Certified correlations of a spin-(½, 1, ½, ½, ½) Heisenberg strip with five sites, one square and two pendant spins per cell

Each cell n ∈ ℤ has spins aₙ, bₙ, cₙ, dₙ and fₙ of lengths ½, 1, ½, ½ and ½ (ħ = 1), and

H = Σₙ [aₙ·bₙ + bₙ·dₙ + 2 (bₙ·fₙ + fₙ·bₙ₊₁) + cₙ·fₙ + fₙ·cₙ₊₁].

Bound the mean of O = aₙ·bₙ, averaged over n, in every ground state, and then other correlations.

Bounds, including those on probabilities, are rounded outwards (lower ones down, upper ones up). Widths and probabilities come from the printed bounds.

The spectrum of O runs from −1 to 0.5. A matrix-product state of bond dimension χ = 48 has energy at most U = −4.6853 per cell. A ground state of H is a trial state for H + tΣₙO, so if that operator's energy is at least L(t), then t⟨O⟩ ≥ L(t) − U.

For t = −1, that operator is the sum of the translates of

K = b₁·d₁ + 2 b₁·f₁ + 2 f₁·b₂ + c₁·f₁ + f₁·c₂.

The cluster also holds a₂, which this operator leaves free but the sectors count. The lowest sectors of K begin at −3.889 for total spin ½, −4.266 for 3/2 and −4.266 for 5/2. So ⟨O⟩ ≤ (−4.266 + 4.6853)/(−1) ≤ −0.419.

Averaged over translations, any state's density matrix on the consecutive sites b₁, c₁, d₁, f₁, a₂, b₂, c₂, d₂, f₂, a₃ (written b₁…a₃) has equal marginals on its first and last five spins. Minimizing the energy over all such matrices, at round values of t picked with hindsight from the optimization below, gives:

t | L(t) | ⟨O⟩
−2 | −4.578 | ≤ −0.053
−1 | −4.184 | ≤ −0.501
−0.5 | −4.483 | ≤ −0.404
1 | −5.697 | ≥ −1.012
2 | −6.616 | ≥ −0.966
5 | −9.509 | ≥ −0.965

With t optimized for each side, and shown rounded, the interval closes as follows. Each row rests on separate certificates, which are not printed. At infinite t, H drops out, which leaves a bound on O alone, such as an end of its spectrum. Widths are fractions of the operator's spectral range.

best cluster tried of each length, by L(0) | L(0) | best t (lower, upper) | ⟨O⟩ | width | time
f₁…f₂ | −5.381 | ∞, −1.46 | −1 to 0.262 | 84% | 0.3 s
b₁…c₂ | −5.141 | ∞, −1.0 | −1 to −0.439 | 37% | 0.2 s
a₁…c₂ | −4.984 | 34, −1.0 | −1 to −0.439 | 37% | 0.4 s
b₁…f₂ | −4.865 | 3.27, −1.0 | −0.963 to −0.501 | 31% | 0.8 s
b₁…a₃ | −4.850 | 3.0, −0.978 | −0.961 to −0.502 | 31% | 2 s

Without any U, b₁…a₃ allows −1 to 0.5; with U = −3.49999 (χ = 1), −1 to 0.5; with U = −4.471 (χ = 2), −0.997 to −0.287; with U = −4.603 (χ = 4), −0.982 to −0.419; with U = −4.664 (χ = 8), −0.967 to −0.480.

The same method bounds other means. The last two columns, from the density matrix that gives L(0) and from the trial state, are uncertified.

operator | spectral range | proved on b₁…a₃ | width | at L(0) | trial state
aₙ·bₙ | 1.5 | −0.961 to −0.502 | 31% | −0.785 | −0.774
bₙ·fₙ | 1.5 | −0.851 to −0.423 | 29% | −0.665 | −0.634
cₙ·fₙ | 1 | −0.480 to −0.129 | 35% | −0.311 | −0.300
bₙ·cₙ | 1.5 | 0.254 to 0.5 | 16% | 0.476 | 0.461
cₙ·dₙ | 1 | −0.585 to −0.027 | 56% | −0.330 | −0.291
dₙ·fₙ | 1 | 0.128 to 0.25 | 12% | 0.238 | 0.226
dₙ·aₙ₊₁ | 1 | 0.010 to 0.25 | 24% | 0.209 | 0.186
aₙ·dₙ | 1 | 0.119 to 0.25 | 13% | 0.248 | 0.250
cₙ·aₙ₊₁ | 1 | −0.585 to −0.017 | 57% | −0.327 | −0.246

These averages over n have consequences. The spins aₙ and bₙ are entangled for at least some n, as −0.502 < −0.5, the limit for separable states. The spins bₙ and fₙ add up to ½ with mean probability 61.5 to 90.1%.